Gap of a frustration-free condensate with 4 modes

N bosons with annihilators a, b, c, d have the Hamiltonian H/N, where H = B₁†B₁ + B₂†B₂ + B₃†B₃ + B₄†B₄ + B₅†B₅ + B₆†B₆ and
B₁ = a² − bc
B₂ = 2a² − cd
B₃ = 2ac − ad
B₄ = ad − cd
B₅ = b² − c²
B₆ = 2cd − d²
Bound the least nonzero level Δ as N → ∞.

All bounds are rounded outwards (lower ones down, upper ones up). The percentage width comes from the printed bounds.

H is a sum of positive terms hᵢⱼ, one for each pair of particles. On monomials in the creation operators it acts by differentiation, and is an integer matrix. Two particles: H = [[10,0,0,−1,−2,0], [0,4,−2,0,0,0], [0,−2,2,0,−1,0], [−2,0,0,1,0,0], [−4,0,−1,0,6,−4], [0,0,0,0,−2,2]] on a²,ac,ad,bc,cd,d²; H = [[2,−2], [−2,2]] on b²,c²; and H = 0 on any other pair. So a pair term has norm at most 11.819.

Upper bounds. A condensate φ on which every B vanishes has zero energy. Move one boson to an eigenvector of the weighted sum of ∇B∇Bᵀ/|φ|². That state is an eigenstate of H/N up to an error of order 1/√N, so each nonzero eigenvalue x is at least Δ. For example, by amplitudes a:b:c:d,
1:1:1:2 has [[24,−2,−14,−4], [−2,5,−3,0], [−14,−3,33,−8], [−4,0,−8,6]]/7, x(49x³ − 476x² + 1160x − 616) = 0, so Δ ≤ 0.7371.

Lower bounds. H² sums products of pair terms that coincide (≥ 0), share one particle (T) or are disjoint (R ≥ 0). If T + tR ≥ κH for n particles and some fixed t, averaging over the n-subsets of N particles gives T + tR(n − 3)/(N − 3) ≥ κH(N − 2)/(n − 2). For large N the left side is at most H², so Δ ≥ κ/(n − 2).

Lower bounds on Δ as n grows. Knabe's version uses only the n-particle gap ε and the pair term's norm, and the other columns are κ/(n − 2):
n | largest matrix | gap ε of H ≥ | Knabe (ε − 11.819)/(n − 2) | t = 0 | t = 1 | t = 100 | seconds
3 | 20 | 0.3092 | none | fails (≈ −3.4) | fails (≈ −3.4) | fails (≈ −3.4) | 0.02
4 | 35 | 0.7437 | none | fails (≈ −1.7) | fails (≈ −1.0) | fails (≈ −0.25) | 0.03
5 | 56 | 1.249 | none | fails (≈ −0.94) | fails (≈ −0.38) | 0.689 | 0.04
7 | 120 | 2.53 | none | fails (≈ −0.39) | 0.0363 | 0.720 | 0.08
10 | 286 | 5.033 | none | fails (≈ −0.12) | 0.279 | 0.7284 | 0.4

So 0.7284 ≤ Δ ≤ 0.7371, a width of 1.2% of the upper bound. A worst state (uncertified) at n = 10, t = 100 has mean composition 13:21:13:53%, against 14.3:14.3:14.3:57.1% for the best condensate above.